The fifth electron miniband of a CdTe/CdMgTe superlattice with eight layers in 24 nm

At zero in-plane momentum, an electron's envelope u(z) has H = −(d/dz) p (d/dz) + V, with p = (38.1/m) meV nm² for a relative mass m. These model layers repeat without end:

layer | material | d (nm) | V (meV) | m
1 | Cd0.7Mg0.3Te | 1.5 | 360 | 0.12
2 | CdTe | 5 | 0 | 0.1
3 | Cd0.7Mg0.3Te | 1.2 | 360 | 0.12
4 | CdTe | 5 | 0 | 0.1
5 | Cd0.7Mg0.3Te | 1.5 | 360 | 0.12
6 | CdTe | 5 | 0 | 0.1
7 | Cd0.7Mg0.3Te | 0.8 | 360 | 0.12
8 | CdTe | 4 | 0 | 0.1

Enclose miniband 5 for all Bloch vectors, in meV.

All bounds are rounded outwards (lower ones down, upper ones up). Widths, gaps and percentages come from the printed bounds.

A free (Neumann) cut lets u jump, so it can only lower the levels. A hard (Dirichlet) one forces u = 0, and can only raise them. Neither leaves any dependence on the Bloch vector. Cutting all eight interfaces leaves boxes with levels V + p(jπ/d)², from j = 0 if free and j = 1 if hard. Here p ≈ 317.50, 381.00, 317.50, 381.00, 317.50, 381.00, 317.50, 381.00 and pπ²/d² ≈ 1392.7, 150.41, 2176.1, 150.41, 1392.7, 150.41, 4896.2, 235.02. Rounded outwards, the free levels start 0, 0, 0, 0, 150, 150 and the hard ones 151, 151, 151, 236, 602, 602.

Cutting through the middles of layers 1, 3, 5 and 7 leaves four wells.

between layers | lowest free levels ≥ | lowest hard levels ≤
1 and 3 | 50.9, 215.2 | 92.5, 371.1, 838.3
3 and 5 | 50.9, 215.2 | 92.5, 371.1, 838.3
5 and 7 | 45.4, 208.8, 520.6 | 98.0, 392.9
7 and 1 | 58.5, 278.2 | 139.4, 559.9

Sorted, these put miniband 5 in [208.8, 371.1] and miniband 6 above 215.2, which doesn't separate them.

Each level is certified by a count. A layer's solution with end values u and w gives ⟨H − E⟩ = a(u² + w²) − 2buw, where q = √(|E − V|/p), a = pq cot qd and b = pq/sin qd (hyperbolic if E < V). Adding these forms gives an exact Schur complement, a cyclic matrix in which neighbouring interfaces couple by −b (the last by +b if u is antiperiodic). So the levels below E number Σ ⌊qd/π⌋, over layers with E > V, plus that matrix's negative pivots (Wittrick–Williams).

By Floquet theory the bottom of miniband 5 is the fifth periodic level. At E = 222.7, with p and q unrounded in the later columns:

layer | E − V | q | qd | a | b
1 | −137.3 | 0.6576 | 0.986 | 276.240 | 180.875
2 | 222.7 | 0.7645 | 3.823 | 359.412 | −462.629
3 | −137.3 | 0.6576 | 0.789 | 317.351 | 238.995
4 | 222.7 | 0.7645 | 3.823 | 359.412 | −462.629
5 | −137.3 | 0.6576 | 0.986 | 276.240 | 180.875
6 | 222.7 | 0.7645 | 3.823 | 359.412 | −462.629
7 | −137.3 | 0.6576 | 0.526 | 432.830 | 379.143
8 | 222.7 | 0.7645 | 3.058 | −3482.425 | 3494.586

From the interface before layer 1, the diagonal is −3206.185, 635.652, 676.763, 676.763, 635.652, 635.652, 792.242, −3049.595 and the corner entry −3494.586. These rounded entries have pivots −3206, 646, 345, 511, 217, 485, 351, 0.100, of the same signs as the exact ones, so the count is 3 + 1 = 4 and the bottom is above 222.7.

The top of miniband 5 is the fifth antiperiodic level. At E = 239.1:

layer | E − V | q | qd | a | b
1 | −120.9 | 0.6171 | 0.926 | 268.92 | 184.21
2 | 239.1 | 0.7922 | 3.961 | 282.00 | −413.06
3 | −120.9 | 0.6171 | 0.740 | 311.26 | 241.87
4 | 239.1 | 0.7922 | 3.961 | 282.00 | −413.06
5 | −120.9 | 0.6171 | 0.926 | 268.92 | 184.21
6 | 239.1 | 0.7922 | 3.961 | 282.00 | −413.06
7 | −120.9 | 0.6171 | 0.494 | 428.60 | 381.20
8 | 239.1 | 0.7922 | 3.169 | 11113.17 | −11117.27

From the interface before layer 1, the diagonal is 11382.09, 550.92, 593.26, 593.26, 550.92, 550.92, 710.60, 11541.77 and the corner entry −11117.27. These rounded entries have pivots 11382, 548, 282, 386, 109, 238, −5.1, 237, of the same signs as the exact ones, so the count is 4 + 1 = 5 and the top is below 239.1.

Bisecting on the same count gives the levels for each choice of cut:

cut at | bottom ≥ | top ≤ | excess over the last row's width | time
every interface | 150 | 602 | 2671% | –
every barrier | 208.8 | 371.1 | 895% | 0.4 s
middle of layer 1 only | 220.1 | 240.4 | 24% | 54 ms on average
middle of layer 2 only | 110 | 250 | 758% | –
middle of layer 3 only | 222.3 | 250.8 | 75% | –
middle of layer 4 only | 109 | 240 | 703% | –
middle of layer 5 only | 221.8 | 247.8 | 59% | –
middle of layer 6 only | 117 | 251 | 722% | –
middle of layer 7 only | 216.7 | 239.7 | 41% | –
middle of layer 8 only | 111 | 253 | 771% | –
no cut | 222.70 | 239.01 | – | 35 ms

The free cut in layer 7 loses about 6.0 at the bottom. Adding γu² just after it and subtracting γu² just before it changes nothing in the uncut crystal, but makes the bound 221.23 at γ = −50, 222.70 at γ = −100 and 214.71 at γ = −200 meV nm. These γ are chosen from the uncut crystal's edge state, as about half, once and twice its p(du/dz)/u ≈ −99.9 there.

With no cut, the bottom is also at most 222.71 and the top at least 239.00, so the width lies in [16.29, 16.31]. Miniband 4 ends in [109.60, 109.61], so the gap below lies in [113.09, 113.11]. Miniband 6 starts in [253.09, 253.10], so the gap above lies in [14.08, 14.10].